LiHe₂⁶⁺ as an isosceles triangle with an apex of 40°: a lower bound from the local energy, built term by term

An electron moves around these fixed nuclei, with positions (x, y, z) in bohr:
  1: charge 3 at (−0.35, 0, 0)
  2: charge 2 at (0.59, 0.34, 0)
  3: charge 2 at (0.59, −0.34, 0)
E is the ground-state energy. In atomic units, without the constant repulsion between the nuclei, H = −∇²/2 + V, where V is the sum over the nuclei of −(charge)/(distance from the nucleus). Write Δ for ∇².
A variational calculation with many Gaussians gives E ≈ −9.183 (computed). The task is to prove a lower bound without a basis set.

Terms that are alike share a coefficient, and are written as sums:
  Σ is over all the nuclei
  Σ_A is over nucleus 1
  Σ_B is over nuclei 2 and 3
  Σ_L is over the pairs (1, 2) and (1, 3), 1.0 apart
  Σ_T is over the triple (1, 2, 3)
Inside a sum, a, b and d are the electron's distances from the first, second and third nucleus. So |∇a| = 1 and Δa = 2/a, and c = ∇a·∇b is the cosine of the angle between the directions to the two nuclei. Also r² = x² + y² + z².

The local energy of φ = exp(−S) is
  W = Hφ/φ = V + ΔS/2 − |∇S|²/2.
For any state ψ, integration by parts gives ⟨ψ|H − W|ψ⟩ = ∫|∇ψ − ψ∇φ/φ|²/2 ≥ 0, so E ≥ inf W (Barta's inequality). Here S must be finite inside the region. It may have cusps, but no kink across a surface, which would add a delta function to W. W is concave in the coefficients of S, so optimizing them is a convex problem with one constraint for each configuration, and only a few constraints are active. Adding a multiple of f to S changes W at the rate Δf/2 − ∇S·∇f. It can raise the best bound by at most its coefficient times the sum of these rates, weighted by the active constraints' Lagrange multipliers. Limits are for ε → 0⁺. Where W diverges, the constraint is that its leading coefficient is not negative, and the rates are those of that coefficient. The rates use the printed coefficients. Multipliers and optimized values are only computed. The multipliers add up to 1, apart from those where W diverges, and negligible ones are left out. “Proved” means that W ≥ the bound was verified for all configurations by interval arithmetic on boxes, with 1/r as a coordinate far away, and with each pole bounded through its coefficient. Proved bounds are rounded down, and the gaps and their percentages come from the bounds and E as printed.

Start with S = α Σ_A(a) + β Σ_B(a), a product of orbitals on all the nuclei. W's poles at the nuclei must not be negative, so α ≥ 3 and β ≥ 2. But far away all the ∇a are parallel, so |∇S|² tends to at least 49, and the best bound is only −49/2. S needs each cusp only near its own nucleus.

Each new term comes from a scan of simple ones, with additive constants sized from the variational calculation. Every candidate in turn is added, with all the coefficients roughly optimized, and one is picked by how close its bound comes to the computed E, with a penalty for a long formula. The other candidates shown are sampled afterwards, favouring those that gain, but leaving out any that beat it or nearly tie. Pairs of the candidates shown are tried too, though some may be skipped. A pair is kept only if it looks clearly better than those tried that include the term picked and have no tiny coefficient. The search also tries dropping a term that it added earlier, or changing any additive constant in it. These tries are reported only when they are adopted.

Round 1. About 170 candidates are tried for a term γf, including these:
  f = x²/√(0.05 + r²), Δf = −7x²/((0.05 + r²)√(0.05 + r²)) + 3r²x²/((0.05 + r²)²√(0.05 + r²)) + 2/√(0.05 + r²).
  f = Σ_L(b/(0.5 + a)), Δf = Σ_L(2/(b(0.5 + a)) − 2b/(a(0.5 + a)²) − 2c/(0.5 + a)² + 2b/(0.5 + a)³).
  f = ln(2 Σ_A(exp(−1.5a)) + Σ_B(exp(−1.5a))).
  f = Σ_L(b/(1 + a)), Δf = Σ_L(2/(b(1 + a)) − 2b/(a(1 + a)²) − 2c/(1 + a)² + 2b/(1 + a)³).
  f = y²/√(0.5 + r²), Δf = −7y²/((0.5 + r²)√(0.5 + r²)) + 3r²y²/((0.5 + r²)²√(0.5 + r²)) + 2/√(0.5 + r²).
With all the coefficients optimized again:
  f | best γ | bound
  x²/√(0.05 + r²) | no gain (meaning under about 1% of what is left to gain)
  Σ_L(b/(0.5 + a)) | −1.2 | −18.51
  ln(2 Σ_A(exp(−1.5a)) + Σ_B(exp(−1.5a))) | −2.6 | −9.45
  Σ_L(b/(1 + a)) | −2.7 | −15.52
  y²/√(0.5 + r²) | no gain
Keep ln(2 Σ_A(exp(−1.5a)) + Σ_B(exp(−1.5a))), so that S = α Σ_A(a) + β Σ_B(a) + γ ln(2 Σ_A(exp(−1.5a)) + Σ_B(exp(−1.5a))).
With γ = −2.6, β = −0.03 and α = −0.12, E ≥ −9.46 is proved, which leaves a gap of 0.28 to the computed E.
At the optimum, the active constraints are:
  (1) (0.53, 0, 0.36), 0.50 from nuclei 2 and 3: multiplier 0.7
  (2) (−0.41, 0, 0.2), 0.21 from nucleus 1: multiplier 0.28
  (3) (0.7, 0.45, 0.17), 0.23 from nucleus 2: multiplier 0.02

Round 2. About 160 candidates are tried for a term δf, including these:
  f = Σ_L(ln(a + b)), Δf = Σ_L(2/(a(a + b)) + 2/(b(a + b)) − 2(1 + c)/(a + b)²).
  f = Σ_L((a − b)³), Δf = Σ_L(−6a²/b + 30a + 6b²/a − 30b − 12ac + 12bc).
  f = Σ_T(ln(a + b + d)).
  f = y²/√(0.5 + r²).
  f = Σ_L(1/(a + b)), Δf = Σ_L(−2/(a(a + b)²) − 2/(b(a + b)²) + 4(1 + c)/(a + b)³).
  f = ln(0.03 Σ_A(exp(−4a)) + Σ_B(exp(−4a))).
  f = y²/(0.5 + r²), Δf = 2/(0.5 + r²) − 14y²/(0.5 + r²)² + 8r²y²/(0.5 + r²)³.
With all the coefficients optimized again:
  f | rates at (1), (2), (3) | weighted sum | best δ | bound
  Σ_L(ln(a + b)) | −1.2, −1.1, −3.6 | −1.2 | −0.080 | −9.364
  Σ_L((a − b)³) | 3.3, 5.8, −5.5 | 3.8 | 0.0034 | −9.446
  Σ_T(ln(a + b + d)) | −0.31, −0.85, −1.7 | −0.49 | −0.15 | −9.389
  y²/√(0.5 + r²) | 1.0, 1.2, −0.81 | 1.0 | 0.039 | −9.426
  Σ_L(1/(a + b)) | 1.6, 2.2, 3.0 | 1.8 | 0.046 | −9.378
  ln(0.03 Σ_A(exp(−4a)) + Σ_B(exp(−4a))) | 1.9, 3.3, −3.2 | 2.2 | 0.022 | −9.422
  y²/(0.5 + r²) | 1.1, 1.4, −0.66 | 1.1 | 0.033 | −9.428
Keep Σ_L(ln(a + b)), so that S = α Σ_A(a) + β Σ_B(a) + γ ln(2 Σ_A(exp(−1.5a)) + Σ_B(exp(−1.5a))) + δ Σ_L(ln(a + b)).
With δ = −0.08, γ = −2.62, β = 0.04 and α = −0.037, E ≥ −9.369 is proved, which leaves a gap of 0.19.
At the optimum, the active constraints are:
  (1) (0.53, 0, 0.44), 0.56 from nuclei 2 and 3: multiplier 0.64
  (2) (0.71, 0.5, 0.29), 0.35 from nucleus 2: multiplier 0.22
  (3) (−0.26, 0, 0), 0.090 from nucleus 1: multiplier 0.1
  (4) (−0.32, 0, 0.17), 0.17 from nucleus 1: multiplier 0.04

Round 3. About 160 candidates are tried for a term ηf, including these:
  f = Σ_B(√(0.2 + a²)), Δf = Σ_B(3/√(0.2 + a²) − a²/((0.2 + a²)√(0.2 + a²))).
  f = Σ_B(ln(0.05 + a²)), Δf = Σ_B(6/(0.05 + a²) − 4a²/(0.05 + a²)²).
  f = Σ_L(ab/(a + b)), Δf = Σ_L(2a/(b(a + b)) + 2b/(a(a + b)) + 2c/(a + b) − 2a(2 + c)/(a + b)² − 2b(2 + c)/(a + b)² + 4ab(1 + c)/(a + b)³).
Two more from the sample are left out, because their weighted sums of rates are unreliable.
With all the coefficients optimized again:
  f | rates at (1), (2), (3), (4) | weighted sum | best η | bound
  Σ_B(√(0.2 + a²)) | 0.34, −1.2, 5.7, 0.61 | 0.55 | 0.13 | −9.303
  Σ_B(ln(0.05 + a²)) | −4.8, −8.9, 11, −0.80 | −4.0 | −0.014 | −9.320
  Σ_L(ab/(a + b)) | −0.87, −1.7, 13, 3.0 | 0.49 | 0.035 | −9.358
Keep Σ_B(√(0.2 + a²)), so that S = α Σ_A(a) + β Σ_B(a) + γ ln(2 Σ_A(exp(−1.5a)) + Σ_B(exp(−1.5a))) + δ Σ_L(ln(a + b)) + η Σ_B(√(0.2 + a²)).
With η = 0.13, δ = −0.096, γ = −2.62, β = −0.073 and α = 0.01, E ≥ −9.305 is proved, which leaves a gap of 0.12.
At the optimum, the active constraints are:
  (1) (−0.45, 0, 0.32), 0.34 from nucleus 1: multiplier 0.43
  (2) (0.36, 0, 0), 0.41 from nuclei 2 and 3: multiplier 0.3
  (3) (0.78, 0.57, 0.24), 0.38 from nucleus 2: multiplier 0.21
  (4) (−0.22, 0, 0), 0.13 from nucleus 1: multiplier 0.05
  (5) (0.57, 0.39, 0), 0.054 from nucleus 2: multiplier 0.01

Round 4. About 160 candidates are tried for a term ζf, including these:
  f = y²/(0.2 + r²)², Δf = 2/(0.2 + r²)² − 28y²/(0.2 + r²)³ + 24r²y²/(0.2 + r²)⁴.
  f = √(0.2 + r²), Δf = 3/√(0.2 + r²) − r²/((0.2 + r²)√(0.2 + r²)).
  f = ln(0.03 Σ_A(exp(−4a)) + Σ_B(exp(−4a))).
  f = √(0.5 + r²), Δf = 3/√(0.5 + r²) − r²/((0.5 + r²)√(0.5 + r²)).
With all the coefficients optimized again:
  f | rates at (1), (2), (3), (4), (5) | weighted sum | best ζ | bound
  y²/(0.2 + r²)² | 3.9, 9.2, 0.54, 16, −3.2 | 5.3 | 0.0035 | −9.287
  √(0.2 + r²) | −0.72, 2.2, −2.1, 3.7, −0.045 | 0.094 | 0.023 | −9.301
  ln(0.03 Σ_A(exp(−4a)) + Σ_B(exp(−4a))) | 6.6, −4.4, 4.1, −8.2, −59 | 1.4 | 0.022 | −9.284
  √(0.5 + r²) | −0.448, 1.71, −1.77, 2.56, 0.0717 | 0.077 | 0.036 | −9.301
Keep ln(0.03 Σ_A(exp(−4a)) + Σ_B(exp(−4a))), so that S = α Σ_A(a) + β Σ_B(a) + γ ln(2 Σ_A(exp(−1.5a)) + Σ_B(exp(−1.5a))) + δ Σ_L(ln(a + b)) + η Σ_B(√(0.2 + a²)) + ζ ln(0.03 Σ_A(exp(−4a)) + Σ_B(exp(−4a))).
With ζ = 0.02, η = 0.13, δ = −0.09, γ = −2.72, β = −0.067 and α = −0.096, E ≥ −9.288 is proved, which leaves a gap of 0.11.
At the optimum, the active constraints are:
  (1) (0.61, 0.5, 0.37), 0.40 from nucleus 2: multiplier 0.34
  (2) (−0.47, 0, 0.29), 0.31 from nucleus 1: multiplier 0.31
  (3) (0.31, 0, 0), 0.44 from nuclei 2 and 3: multiplier 0.23
  (4) (0.47, 0.38, 0), 0.13 from nucleus 2: multiplier 0.08
  (5) (−0.21, 0, 0), 0.14 from nucleus 1: multiplier 0.04

Round 5. About 140 candidates are tried for a term κf, including these:
  f = ln(Σ(exp(−6a))), for which, with m for the sum, ∇m = Σ((−6 exp(−6a))∇a), Δm = Σ((36 − 12/a) exp(−6a)) and Δf = Δm/m − |∇m|²/m².
  f = y²/√(0.05 + r²), Δf = −7y²/((0.05 + r²)√(0.05 + r²)) + 3r²y²/((0.05 + r²)²√(0.05 + r²)) + 2/√(0.05 + r²).
  f = Σ_L(ln(0.5 + ab)), Δf = Σ_L(2a/(b(0.5 + ab)) + 2b/(a(0.5 + ab)) + 2c/(0.5 + ab) − a²/(0.5 + ab)² − b²/(0.5 + ab)² − 2abc/(0.5 + ab)²).
  f = ln(Σ(exp(−3a))), for which, with m for the sum, ∇m = Σ((−3 exp(−3a))∇a), Δm = Σ((9 − 6/a) exp(−3a)) and Δf = Δm/m − |∇m|²/m².
  f = Σ_A(ln(1 + a)), Δf = Σ_A(2/(a(1 + a)) − 1/(1 + a)²).
  f = ln(0.5 Σ_A(exp(−4a)) + Σ_B(exp(−4a))).
  f = Σ_L(1/(0.5 + ab)), Δf = Σ_L(−2a/(b(0.5 + ab)²) − 2b/(a(0.5 + ab)²) − 2c/(0.5 + ab)² + 2a²/(0.5 + ab)³ + 2b²/(0.5 + ab)³ + 4abc/(0.5 + ab)³).
With all the coefficients optimized again:
  f | rates at (1), (2), (3), (4), (5) | weighted sum | best κ | bound
  ln(Σ(exp(−6a))) | 4.2, 1.7, 1.2, −36, −29 | −1.8 | −0.0019 | −9.283
  y²/√(0.05 + r²) | −0.97, 1.7, 2.6, −1.6, 3.3 | 0.80 | 0.0077 | −9.279
  Σ_L(ln(0.5 + ab)) | −4.4, −2.9, 3.5, 7.6, 11 | −0.54 | −0.015 | −9.279
  ln(Σ(exp(−3a))) | 3.1, 1.7, −2.3, −14, −12 | −0.55 | −0.10 | −9.262
  Σ_A(ln(1 + a)) | −0.86, −0.47, 0.69, 0.49, 4.2 | −0.072 | −0.093 | −9.280
  ln(0.5 Σ_A(exp(−4a)) + Σ_B(exp(−4a))) | 3.3, 2.3, −2.8, −22, −15 | −1.2 | −0.027 | −9.265
  Σ_L(1/(0.5 + ab)) | 5.1, 6.3, −3.8, −10, −16 | 1.4 | 0.0040 | −9.280
Keep ln(Σ(exp(−3a))), so that S = α Σ_A(a) + β Σ_B(a) + γ ln(2 Σ_A(exp(−1.5a)) + Σ_B(exp(−1.5a))) + δ Σ_L(ln(a + b)) + η Σ_B(√(0.2 + a²)) + ζ ln(0.03 Σ_A(exp(−4a)) + Σ_B(exp(−4a))) + κ ln(Σ(exp(−3a))).
With κ = −0.1, ζ = 0.04, η = 0.13, δ = −0.08, γ = −2.42, β = −0.0244 and α = 0.02, E ≥ −9.266 is proved, which leaves a gap of 0.083.

In all, S = 0.02 Σ_A(a) − 0.0244 Σ_B(a) − 2.42 ln(2 Σ_A(exp(−1.5a)) + Σ_B(exp(−1.5a))) − 0.08 Σ_L(ln(a + b)) + 0.13 Σ_B(√(0.2 + a²)) + 0.04 ln(0.03 Σ_A(exp(−4a)) + Σ_B(exp(−4a))) − 0.1 ln(Σ(exp(−3a)))
gives E ≥ −9.266. The gap is 0.90% of the binding energy, −E.